4 particles with the Coulomb repulsion 1/r in a periodic 3D cell

4 identical classical particles lie in a periodic cell of volume 4, which is a cube. They and their images interact by v(r) = 1/r, in a uniform neutralizing background. Enclose e₀, the least value of the energy per particle e.

Bounds, including those on the frustration, are rounded outwards (lower ones down, upper ones up). Gaps come from the printed bounds.

The edges are 1.587, 1.587, 1.587, and the wave exp(2πik·x) with indices (n₁ n₂ n₃) has k² = q/2.52, where q = n₁² + n₂² + n₃². Take Ewald's split v = s + w with s = erfc(√π r)/r, and let a hat denote the Fourier transform. Then e = b + ½ Σ s(r) + ½ Σ m ŵ(k). The first sum is over a particle's partners and images, averaged over particles, and the second over k ≠ 0, with m = |Σ exp(2πik·x)|²/16. The constant is b = [−ŝ(0) − w(0)]/2 = −1.5. Both sums are nonnegative, and a particle's own images give 0.000131, so e₀ ≥ −1.4999.

A Bravais lattice fits if its reciprocal basis has integer indices with determinant ±4. The best found are:
basis | q | first three r (partners) | ½ Σ s | ½ Σ m ŵ | e, at most
(1 1 1) (1 −1 1) (1 1 −1) | 3, 3, 3 | 1.122 (12), 1.587 (6), 1.944 (24) | 0.0263252 | 0.0295338 | −1.4441410
(1 0 1) (1 −1 −1) (1 1 −1) | 2, 3, 3 | 0.972 (4), 1.122 (4), 1.485 (8) | 0.03990 | 0.04862 | −1.4114
(1 −1 0) (1 1 0) (1 0 2) | 2, 2, 5 | 0.794 (2), 1.191 (8), 1.587 (6) | 0.0686 | 0.0703 | −1.3611
(1 0 1) (1 0 −1) (0 2 0) | 2, 2, 4 | 0.794 (2), 1.122 (4), 1.375 (8) | 0.06931 | 0.07071 | −1.3599
None of 304 numerical descents beats the first.

Following Delsarte and Yudin, move a function g(x) = Σ g_k cos(2πk·x)/4 from the first sum to the second. Both stay nonnegative if g lies below s summed over images and g_k ≥ −ŵ(k), and the bound rises by [g₀ − g(0)]/2. Linear programs find g, and Taylor bounds on boxes prove the inequality. Gaps are relative to the 0.0559 between b and the upper bound. Unused waves have g_k = 0, so their ½ Σ m ŵ is dropped, which is listed for the best trial on the same scale. The relaxed (dual) optimum can give an unused wave an impossible m ≤ −0.002, and the first with k² < 5.5 is named.
q up to | waves | lower bound | gap | dropped | violated | seconds
1 | 6 | −1.4738 | 53% | 53% | – | 0.07
3 | 26 | −1.44830 | 7.4% | 7.4% | – | 0.07
6 | 80 | −1.4441702 | 0.052% | under 0.1% | – | 0.08 (second of two passes)
9 | 122 | −1.4441422 | 0.0021% | under 0.1% | – | 0.09 (second of two passes)
So −1.4441422 ≤ e₀ ≤ −1.4441410. The smallest gaps also reflect the solver's tolerance, which tightens from row to row.

The waves of the best certificate, with m averaged over those related by symmetry (uncertified; 0 means zero within the solvers' tolerance):
indices | number | q | k | ŵ | ŵ + g_k | m, relaxed | m, trial
(1 0 0) | 6 | 1 | 0.630 | 0.231 | 0.168 | 0 | 0
(1 1 0) | 12 | 2 | 0.891 | 0.0331 | 0.00016 | 0 | 0
(1 1 1) | 8 | 3 | 1.091 | 0.00635 | 0 | 1 | 1
(2 0 0) | 6 | 4 | 1.260 | 0.00137 | 0 | 1 | 1
(2 1 0) | 24 | 5 | 1.409 | 0.000315 | 8.1×10⁻⁵ | 0 | 0
(2 1 1) | 24 | 6 | 1.543 | 7.54×10⁻⁵ | 8.6×10⁻⁵ | 0 | 0
(2 2 0) | 12 | 8 | 1.782 | 4.67×10⁻⁶ | 0 | 1 | 1
(2 2 1) | 24 | 9 | 1.890 | 1.19×10⁻⁶ | 6.6×10⁻⁵ | 0 | 0
(3 0 0) | 6 | 9 | 1.890 | 1.19×10⁻⁶ | 0.00048 | 0 | 0

The infinite bcc crystal has e = −1.44423075. This cell provably frustrates it, by between 8.85×10⁻⁵ and 8.98×10⁻⁵ per particle.